A one-dimensional mixture of three Bose gases and one Fermi gas with contact repulsion

Spinless particles fill an infinite line, with ħ = 1, total density 1 and pair potentials λc δ(x − x′). We bound the ground-state energy per particle, E, at λ = 0.02, 0.1, 0.5 and 10.

Species | Density | Mass | c with A | c with B | c with C | c with D
A (boson) | 0.3 | 1 | 5 | 1 | 0 | 4
B (boson) | 0.3 | 1 | 1 | 4 | 3 | 4
C (boson) | 0.2 | 1 | 0 | 3 | 4 | 2
D (fermion) | 0.2 | 1 | 4 | 4 | 2 | –

Bounds on E and e(γ) are rounded outwards (lower ones down, upper ones up). Gaps come from the printed numbers.

A Lieb–Liniger gas of density n, inverse mass μ and coupling g has the energy density μn³e(γ)/2, with γ = g/(μn). Here e rises from γ at weak coupling to π²/3, and is enclosed from its integral equation, at the unrounded γ. The lowest state of any symmetry is bosonic, so this is a lower bound for any set of species that share μ and g. Split H into such pieces, where the μ's of those that hold a species add to at most its 1/mass, and the g's of those that hold a pair to at most its λc. The pieces' energies add to a lower bound. Like fermions never meet, so their coupling counts as ∞.

λ | Piece | n | μ | g | γ | e(γ) ≥ | Energy
0.02 | ABD | 0.8 | 0.056 | 0.02 | 0.446 | 0.3326 | 0.00477
0.02 | BCD | 0.7 | 0.09 | 0.04 | 0.635 | 0.4459 | 0.00688
0.02 | AD | 0.5 | 0.089 | 0.06 | 1.35 | 0.7987 | 0.00444
0.02 | BC | 0.5 | 0.67 | 0.02 | 0.0597 | 0.05374 | 0.00225
0.02 | A | 0.3 | 0.855 | 0.02 | 0.0780 | 0.06912 | 0.00080
0.02 | C | 0.2 | 0.24 | 0.02 | 0.417 | 0.3136 | 0.00030
0.02 | D | 0.2 | 0.765 | ∞ | ∞ | 3.289 | 0.01006
So E ≥ 0.0295. Unused coupling: BD 0.02.
0.1 | ABD | 0.8 | 0.23 | 0.1 | 0.543 | 0.3923 | 0.02310
0.1 | BCD | 0.7 | 0.38 | 0.2 | 0.752 | 0.5112 | 0.03331
0.1 | AD | 0.5 | 0.39 | 0.3 | 1.54 | 0.8778 | 0.02140
0.1 | BC | 0.5 | 0.39 | 0.1 | 0.513 | 0.3738 | 0.00911
0.1 | A | 0.3 | 0.38 | 0.1 | 0.877 | 0.5775 | 0.00296
0.1 | C | 0.2 | 0.23 | 0.1 | 2.17 | 1.109 | 0.00102
So E ≥ 0.0909. Unused coupling: BD 0.1.
0.5 | ABD | 0.8 | 0.25 | 0.5 | 2.50 | 1.211 | 0.0775
0.5 | BCD | 0.7 | 0.41 | 1 | 3.48 | 1.471 | 0.1034
0.5 | AD | 0.5 | 0.34 | 1.5 | 8.82 | 2.220 | 0.0472
0.5 | BC | 0.5 | 0.34 | 0.5 | 2.94 | 1.336 | 0.0284
0.5 | A | 0.3 | 0.41 | 0.5 | 4.07 | 1.597 | 0.0088
0.5 | C | 0.2 | 0.25 | 0.5 | 10.0 | 2.310 | 0.0023
So E ≥ 0.267. Unused coupling: BD 0.5.
10 | ABD | 0.8 | 0.69 | 10 | 18.1 | 2.674 | 0.4723
10 | BCD | 0.7 | 0.31 | 20 | 92.2 | 3.151 | 0.1675
10 | A | 0.3 | 0.31 | 40 | 430 | 3.259 | 0.0136
10 | C | 0.2 | 0.69 | 20 | 145 | 3.200 | 0.0088
So E ≥ 0.662. Unused coupling: AD 30, BB 10, BC 10, BD 10.

From above, a group of species shares one Lieb–Liniger wavefunction, with μ averaged over its particles and g over its pairs. Groups that overlap are independent, and add the mean field λc n n′ for each two of their species. Separate domains divide the line; n is then the density inside one, and its energy is weighted by its share.

λ | Group | Domain (share) | n | μ | g | γ | e(γ) ≤ | Energy
0.02 | A | 1 (1) | 0.3 | 1 | 0.1 | 0.333 | 0.2589 | 0.00350
0.02 | BC | 1 (1) | 0.5 | 1 | 0.0704 | 0.141 | 0.1197 | 0.00748
0.02 | D | 1 (1) | 0.2 | 1 | ∞ | ∞ | 3.290 | 0.01316
Mean field adds 0.01300, so E ≤ 0.0372.
0.1 | A | 1 (1) | 0.3 | 1 | 0.5 | 1.67 | 0.92837 | 0.012533
0.1 | BC | 1 (1) | 0.5 | 1 | 0.352 | 0.704 | 0.48500 | 0.030313
0.1 | D | 1 (1) | 0.2 | 1 | ∞ | ∞ | 3.2899 | 0.013160
Mean field adds 0.065000, so E ≤ 0.1211.
0.5 | A | 1 (0.65) | 6/13 | 1 | 2.5 | 5.42 | 1.835 | 0.0586
0.5 | BC | 1 (0.65) | 10/13 | 1 | 1.76 | 2.29 | 1.147 | 0.1697
0.5 | D | 2 (0.35) | 4/7 | 1 | ∞ | ∞ | 3.290 | 0.1074
Mean field adds 0.0692, so E ≤ 0.405.
10 | A | 1 (0.39) | 10/13 | 1 | 50 | 65.0 | 3.097 | 0.2749
10 | C | 1 (0.39) | 20/39 | 1 | 40 | 78.0 | 3.128 | 0.0823
10 | B | 2 (0.36) | 5/6 | 1 | 40 | 48.0 | 3.033 | 0.3159
10 | D | 3 (0.25) | 0.8 | 1 | ∞ | ∞ | 3.290 | 0.2106
So E ≤ 0.884.

Method | λ = 0.02 | λ = 0.1 | λ = 0.5 | λ = 10
E ≥, pieces of one species (0.04 s per λ) | 0.0207 | 0.0405 | 0.078 | 0.112
E ≥, pieces of up to two species (0.1 s) | 0.0274 | 0.0757 | 0.212 | 0.407
E ≥, pieces of up to three species (0.1 s) | 0.0295 | 0.0909 | 0.267 | 0.662
E ≥, pieces of up to four species (0.1 s) | 0.0295 | 0.0909 | 0.267 | 0.662
E ≤, all independent | 0.0374 | 0.1236 | 0.494 | 8.413
E ≤, one group | 1.6450 | 1.6450 | 1.645 | 1.645
E ≤, all apart | 0.0997 | 0.2625 | 0.677 | 1.531
E ≤, best grouping | 0.0372 | 0.1211 | 0.405 | 0.884
best gap/upper bound | 21% | 25% | 34% | 25%